Uncertainty principles compared for a quadratic-plus-quartic potential in three dimensions

(a) A particle in three dimensions has H = −∇² + V with V = r⁴ + r²/4 (ħ²/2m = 1). E₀ is its lowest energy with angular momentum ℓ = 1. Find which inequalities for the kinetic energy T bound E₀, and how well.
(b) As in (a), with V = 9r⁴ + r²/4.

Bounds are rounded outwards (lower ones down, upper ones up). Gaps and percentages come from the rounded numbers as printed.

(a) Writing ψ = rYf(r), with Y a spherical harmonic, makes f a radial function in 5 dimensions, with ∇²f = f″ + 4f′/r and weight r⁴.

The radial field r^q has divergence (q + 4)r^(q − 1), so Cauchy–Schwarz gives 4T⟨r^(2q)⟩ ≥ (q + 4)²⟨r^(q − 1)⟩². The power means ⟨r^k⟩^(1/k) grow with k.

Hardy, q = −1. T ≥ (9/4)⟨1/r²⟩, so H ≥ U = r⁴ + r²/4 + 9/(4r²), and
  r²(U − 7/2) = r⁶ + r⁴/4 − 7r²/2 + 9/4 = (r² − 1)²(r² + 9/4) ≥ 0
gives E₀ ≥ 7/2 = 3.5.

Coulomb, q = 0. With s = 1/⟨1/r⟩, T ≥ 4/s², while ⟨r⁴⟩ ≥ s⁴ and ⟨r²⟩ ≥ s². So ⟨H⟩ ≥ F = s⁴ + s²/4 + 4/s², and
  s²(F − 5) = s⁶ + s⁴/4 − 5s² + 4 = s²(s² − 1)² + (9/4)(s² − 4/3)² ≥ 0
gives E₀ ≥ 5.

Heisenberg, q = 1. With s = √⟨r²⟩, T ≥ 25/(4s²), while ⟨r⁴⟩ ≥ s⁴ and ⟨r²⟩ = s². So ⟨H⟩ ≥ F = s⁴ + s²/4 + 25/(4s²), and
  s²(F − 27/4) = s⁶ + s⁴/4 − 27s²/4 + 25/4 = (s² − 3/2)²(s² + 1) + (9/4)(s² − 4/3)² ≥ 0
gives E₀ ≥ 27/4 = 6.75.

Upper bound. The mean energy of any trial state is at least E₀. The state f = e^(−ar²/2) has ⟨rⁿ⁺²⟩/⟨rⁿ⟩ = (n + 5)/(2a), and kinetic energy 5a/2. So ⟨H⟩ = 5a/2 + 35/(4a²) + 5/(8a), which has a minimum near a = 1.96, and a = 2 gives E₀ ≤ 5 + 35/16 + 5/16 = 15/2 = 7.5.

A more flexible state does better. Take f = (1 + r²/2)φ with φ = e^(−5r²/4), so that f′/φ = −5r³/4 − 3r/2. Averaging over the normalized φ², ⟨rⁿ⁺²⟩/⟨rⁿ⟩ = (n + 5)/5, so ⟨r²⟩ = 1, ⟨r⁴⟩ = 7/5, ⟨r⁶⟩ = 63/25 and ⟨r⁸⟩ = 693/125. Then
  norm = ⟨r⁴/4 + r² + 1⟩ = 7/20 + 1 + 1 = 47/20
  kinetic = ⟨25r⁶/16 + 15r⁴/4 + 9r²/4⟩ = 63/16 + 21/4 + 9/4 = 183/16
  potential = ⟨r⁸/4 + 17r⁶/16 + 5r⁴/4 + r²/4⟩ = 693/500 + 1071/400 + 7/4 + 1/4 = 12127/2000
and E₀ ≤ (183/16 + 12127/2000)/(47/20) = 17501/2350 < 7.448.

So 6.750 ≤ E₀ ≤ 7.448, a gap of 9.4% of the height above the bottom of the well. Numerically (uncertified) E₀ ≈ 7.4377. On the same scale the lower bounds 3.500, 5.000 and 6.750 miss it by 53%, 33% and 9.2%, and the upper bounds 7.500 and 7.448 by 0.84% and 0.14%.

(b) Hardy, q = −1. T ≥ (9/4)⟨1/r²⟩, so H ≥ U = 9r⁴ + r²/4 + 9/(4r²), and
  r²(U − 27/4) = 9r⁶ + r⁴/4 − 27r²/4 + 9/4 = (r² − 1/2)²(9r² + 9) + r⁴/4 ≥ 0
gives E₀ ≥ 27/4 = 6.75.

Coulomb, q = 0. With s = 1/⟨1/r⟩, T ≥ 4/s², while ⟨r⁴⟩ ≥ s⁴ and ⟨r²⟩ ≥ s². So ⟨H⟩ ≥ F = 9s⁴ + s²/4 + 4/s², and
  s²(F − 10) = 9s⁶ + s⁴/4 − 10s² + 4 = 9s²(s² − 2/3)² + (49/4)(s² − 4/7)² ≥ 0
gives E₀ ≥ 10.

Heisenberg, q = 1. With s = √⟨r²⟩, T ≥ 25/(4s²), while ⟨r⁴⟩ ≥ s⁴ and ⟨r²⟩ = s². So ⟨H⟩ ≥ F = 9s⁴ + s²/4 + 25/(4s²), and
  s²(F − 27/2) = 9s⁶ + s⁴/4 − 27s²/2 + 25/4 = 9s²(s² − 2/3)² + (49/4)(s² − 5/7)² ≥ 0
gives E₀ ≥ 27/2 = 13.5.

Upper bound. The state f = e^(−ar²/2) has ⟨rⁿ⁺²⟩/⟨rⁿ⟩ = (n + 5)/(2a), and kinetic energy 5a/2. So ⟨H⟩ = 5a/2 + 315/(4a²) + 5/(8a), which has a minimum near a = 4.00, and a = 4 gives E₀ ≤ 10 + 315/64 + 5/32 = 965/64 < 15.079.

A more flexible state does better. Take f = (1 + 3r²/2)φ with φ = e^(−21r²/8), so that f′/φ = −63r³/8 − 9r/4. Averaging over the normalized φ², ⟨rⁿ⁺²⟩/⟨rⁿ⟩ = 2(n + 5)/21, so ⟨r²⟩ = 10/21, ⟨r⁴⟩ = 20/63, ⟨r⁶⟩ = 40/147 and ⟨r⁸⟩ = 880/3087. Then
  norm = ⟨9r⁴/4 + 3r² + 1⟩ = 5/7 + 10/7 + 1 = 22/7
  kinetic = ⟨3969r⁶/64 + 567r⁴/16 + 81r²/16⟩ = 135/8 + 45/4 + 135/56 = 855/28
  potential = ⟨81r⁸/4 + 441r⁶/16 + 39r⁴/4 + r²/4⟩ = 1980/343 + 15/2 + 65/21 + 5/42 = 5655/343
and E₀ ≤ (855/28 + 5655/343)/(22/7) = 5865/392 < 14.962.

So 13.500 ≤ E₀ ≤ 14.962, a gap of 9.8% of the height above the bottom of the well. Numerically (uncertified) E₀ ≈ 14.9460. On the same scale the lower bounds 6.750, 10.000 and 13.500 miss it by 55%, 33% and 9.7%, and the upper bounds 15.079 and 14.962 by 0.89% and 0.11%.